Testing the pair occupations of four fermion modes

Let pᵢ = ⟨nᵢ⟩ and pᵢⱼ = ⟨nᵢnⱼ⟩, in percent. Does any state, with any mixture of particle numbers, have these values?
  (a) p₁ = 44, p₂ = 58, p₃ = 50, p₄ = 52, p₁₂ = 26, p₁₃ = 32, p₁₄ = 26, p₂₃ = 32, p₂₄ = 40, p₃₄ = 14
  (b) p₁ = 40, p₂ = 35, p₃ = 75, p₄ = 60, p₁₂ = 20, p₁₃ = 30, p₁₄ = 15, p₂₃ = 20, p₂₄ = 20, p₃₄ = 35
  (c) p₁ = 50, p₂ = 65, p₃ = 50, p₄ = 55, p₁₂ = 20, p₁₃ = 15, p₁₄ = 20, p₂₃ = 20, p₂₄ = 40, p₃₄ = 20
  (d) p₁ = 52, p₂ = 30, p₃ = 36, p₄ = 40, p₁₂ = 14, p₁₃ = 10, p₁₄ = 14, p₂₃ = 4, p₂₄ = 4, p₃₄ = 10

(a) A two-body density matrix must obey the N-representability conditions D, G and Q. Their diagonal parts say that a pair's four outcomes have nonnegative probabilities, pᵢⱼ, pᵢ − pᵢⱼ, pⱼ − pᵢⱼ and 100 − pᵢ − pⱼ + pᵢⱼ:
modes | both | first only | second only | neither
1 2 | 26 | 18 | 32 | 24
1 3 | 32 | 12 | 18 | 38
1 4 | 26 | 18 | 26 | 30
2 3 | 32 | 26 | 18 | 24
2 4 | 40 | 18 | 12 | 30
3 4 | 14 | 36 | 38 | 12
For three modes, the unknown ⟨nᵢnⱼnₖ⟩ cancels between opposite outcomes. All three agree with probability 100 − pᵢ − pⱼ − pₖ + pᵢⱼ + pᵢₖ + pⱼₖ (the T1 condition), and i alone differs with pᵢ − pᵢⱼ − pᵢₖ + pⱼₖ (T2):
modes | agree | each alone differs
1 2 3 | 38 | 18, 32, 12
1 2 4 | 38 | 32, 18, 12
1 3 4 | 26 | 0, 30, 44
2 3 4 | 26 | 0, 44, 30

All pass, and a mixture of occupations has these values: 12% 0000, 12% 0001, 14% 0101, 18% 0110, 18% 1010, 12% 1101, 14% 1111.

(b) For pairs:
modes | both | first only | second only | neither
1 2 | 20 | 20 | 15 | 45
1 3 | 30 | 10 | 45 | 15
1 4 | 15 | 25 | 45 | 15
2 3 | 20 | 15 | 55 | 10
2 4 | 20 | 15 | 40 | 25
3 4 | 35 | 40 | 25 | 0
For triples:
modes | agree | each alone differs
1 2 3 | 20 | 10, 25, 45
1 2 4 | 20 | 25, 10, 45
1 3 4 | 5 | 30, 25, 40
2 3 4 | 5 | 30, 40, 25

All pass, and a mixture of occupations has these values: 15% 0010, 30% 0011, 15% 0101, 10% 1001, 10% 1010, 15% 1110, 5% 1111.

(c) For pairs:
modes | both | first only | second only | neither
1 2 | 20 | 30 | 45 | 5
1 3 | 15 | 35 | 35 | 15
1 4 | 20 | 30 | 35 | 15
2 3 | 20 | 45 | 30 | 5
2 4 | 40 | 25 | 15 | 20
3 4 | 20 | 30 | 35 | 15
For triples:
modes | agree | each alone differs
1 2 3 | −10 | 35, 40, 35
1 2 4 | 10 | 50, 25, 15
1 3 4 | 0 | 35, 35, 30
2 3 4 | 10 | 25, 50, 15

The negative entry for modes 1, 2 and 3 rules them out. In another form, X = n₁ + n₂ + n₃ − 1 is a whole number, so X(X − 1)/2 ≥ 0. As n² = n, its mean in percent would be
  100 − p₁ − p₂ − p₃ + p₁₂ + p₁₃ + p₂₃ = 100 − 50 − 65 − 50 + 20 + 15 + 20 = −10,
so no state has these values.

(d) For pairs:
modes | both | first only | second only | neither
1 2 | 14 | 38 | 16 | 32
1 3 | 10 | 42 | 26 | 22
1 4 | 14 | 38 | 26 | 22
2 3 | 4 | 26 | 32 | 38
2 4 | 4 | 26 | 36 | 34
3 4 | 10 | 26 | 30 | 34
For triples:
modes | agree | each alone differs
1 2 3 | 10 | 32, 22, 36
1 2 4 | 10 | 28, 26, 36
1 3 4 | 6 | 38, 30, 26
2 3 4 | 12 | 32, 26, 30

All pass. But X = n₁ + n₂ + n₃ + n₄ − 1 is a whole number, so X(X − 1)/2 ≥ 0. Its mean in percent would be
  100 − p₁ − p₂ − p₃ − p₄ + p₁₂ + p₁₃ + p₁₄ + p₂₃ + p₂₄ + p₃₄ = 100 − 52 − 30 − 36 − 40 + 14 + 10 + 14 + 4 + 4 + 10 = −2,
so no state has these values.